The spinless Salpeter equation for a particle of mass 5 in a potential that changes its power

In the continuum in three dimensions (ħ = c = 1), H = √(p² + 25) + V(r), with V = 4r arctan(r). Bound the lowest level E for ℓ = 0, 1 and 2. Gaps are relative to the kinetic energy, without the rest mass.

Bounds are rounded outwards (lower ones down, upper ones up). Gaps and other percentages come from the printed numbers.

Two local substitutes for the root give lower bounds. One is Herbst's inequality, which in the sector ℓ is |p| ≥ C/r with C = 2Γ(ℓ/2 + 1)²/Γ(ℓ/2 + ½)². It's applied after √(p² + 25) ≥ s|p| + 5√(1 − s²) for any s in [0, 1]. The other uses that the square root is operator monotone: for any φ(r), 25 + p² ≥ M = 25 + φ′ + (2ℓ + 2)φ/r − φ², so H ≥ V + √M if M ≥ 0. From above, the root lies below each tangent (25 + p² + μ²)/(2μ), which gives a Schrödinger operator, and Ritz's method can take it exactly in momentum space. All bounds are proved in interval arithmetic. Brackets show the gap to the best bound on the other side.

For ℓ = 0, where the kinetic energy is about 0.849 (uncertified):
- With C = 2/π and s = 0.38, V + 0.38C/r ≥ 1.1523, with its minimum at r ≈ 0.32, and the mass adds about 4.6249, so E ≥ 5.777 (107%).
- φ = 7.4r e^(−0.5r) gives M = 25 + 22.2e^(−0.5r) − 3.7r e^(−0.5r) − 54.76r²e^(−r) and E ≥ 6.616 (8.6%), tightest at r ≈ 0.40.
- φ = 7.43r e^(−0.5r) − r e^(−5r) gives M = 25 + 22.29e^(−0.5r) − 3.715r e^(−0.5r) − 55.2049r²e^(−r) − 3e^(−5r) + 5r e^(−5r) + 14.86r²e^(−5.5r) − r²e^(−10r) and E ≥ 6.627 (7.3%), tightest at r ≈ 0.37.
- The best φ solves a Klein–Gordon problem: a validated node count shows 25 + p² ≥ max(6.683 − V, 0)², so E ≥ 6.6830 (0.74%).
- The nonrelativistic tangent μ = 5 adds 5 to the level of p²/10 + V, at most 1.79071, so E ≤ 6.7908 (13%).
- The tangent μ = 5.85 adds about 5.06175 to the level of p²/11.7 + V, at most 1.66200, so E ≤ 6.7238 (4.8%).
- The radial function e^(−3.4r) has ⟨V⟩ ≈ 0.89295 and ⟨p²⟩ = 11.56, so Jensen's inequality would put its kinetic term below 6.04649. Its momentum density, ∝ p²/(p² + 11.56)⁴, gives about 5.93666, so E ≤ 6.8297 (17%).
- Polynomials of 4, 6 and 8 terms times e^(−10r) give E ≤ 6.716474, 6.689259 and 6.689258 (1.0 s).
So 6.6830 ≤ E ≤ 6.689258, a gap of 0.74%. The last Ritz step gained under 0.1% of that.

For ℓ = 1, where the kinetic energy is about 1.36 (uncertified):
- With C = π/2 and s = 0.54, V + 0.54C/r ≥ 2.623, with its minimum at r ≈ 0.50, and the mass adds about 4.208, so E ≥ 6.83 (65%).
- φ = 8.09r e^(−0.5r) gives M = 25 + 40.45e^(−0.5r) − 4.045r e^(−0.5r) − 65.4481r²e^(−r) and E ≥ 7.633 (5.6%), tightest at r ≈ 0.54.
- φ = 12.6r e^(−0.5r) − 5r/(1 + r) gives M = 25 − 25/(1 + r) + 63e^(−0.5r) − 6.3r e^(−0.5r) + 5r/(1 + r)² − 25r²/(1 + r)² + 126r²e^(−0.5r)/(1 + r) − 158.76r²e^(−r) and E ≥ 7.663 (3.4%), tightest at r ≈ 0.62.
- The best φ gives E ≥ 7.7020 (0.53%).
- The nonrelativistic tangent μ = 5 adds 5 to the level of p²/10 + V, at most 2.92167, so E ≤ 7.9217 (16%).
- The tangent μ = 6.4 adds about 5.15313 to the level of p²/12.8 + V, at most 2.60342, so E ≤ 7.7566 (4.0%).
- The radial function r e^(−4.2r) has ⟨V⟩ ≈ 1.41842 and ⟨p²⟩ = 17.64, so Jensen's inequality would put its kinetic term below 6.52994. Its momentum density, ∝ p⁴/(p² + 17.64)⁶, gives about 6.41670, so E ≤ 7.8352 (9.8%).
- Polynomials of 4, 6 and 8 terms times r e^(−8r) give E ≤ 7.711240, 7.709254 and 7.709200 (1.2 s).
So 7.7020 ≤ E ≤ 7.709200, a gap of 0.53%. The last Ritz step gained 0.75% of that.

For ℓ = 2, where the kinetic energy is about 1.84 (uncertified):
- With C = 8/π and s = 0.64, V + 0.64C/r ≥ 4.003, with its minimum at r ≈ 0.63, and the mass adds about 3.842, so E ≥ 7.84 (45%).
- φ = 8.76r e^(−0.5r) gives M = 25 + 61.32e^(−0.5r) − 4.38r e^(−0.5r) − 76.7376r²e^(−r) and E ≥ 8.591 (3.9%), tightest at r ≈ 0.67.
- φ = 11r e^(−0.5r) − 1.97r/(0.5 + r) gives M = 25 − 13.79/(0.5 + r) + 77e^(−0.5r) − 5.5r e^(−0.5r) + 1.97r/(0.5 + r)² − 3.8809r²/(0.5 + r)² + 43.34r²e^(−0.5r)/(0.5 + r) − 121r²e^(−r) and E ≥ 8.610 (2.8%), tightest at r ≈ 0.60.
- The best φ gives E ≥ 8.6547 (0.40%).
- The nonrelativistic tangent μ = 5 adds 5 to the level of p²/10 + V, at most 4.00823, so E ≤ 9.0083 (19%).
- The tangent μ = 6.9 adds about 5.261594 to the level of p²/13.8 + V, at most 3.456109, so E ≤ 8.7178 (3.4%).
- The radial function r² e^(−4.9r) has ⟨V⟩ ≈ 1.89095 and ⟨p²⟩ = 24.01, so Jensen's inequality would put its kinetic term below 7.00072. Its momentum density, ∝ p⁶/(p² + 24.01)⁸, gives about 6.88211, so E ≤ 8.7731 (6.4%).
- Polynomials of 4, 6 and 8 terms times r² e^(−10r) give E ≤ 8.667895, 8.662001 and 8.661977 (1.2 s).
So 8.6547 ≤ E ≤ 8.661977, a gap of 0.40%. The last Ritz step gained 0.33% of that.

The step from ℓ = 0 to ℓ = 1 is therefore between 1.012 and 1.027.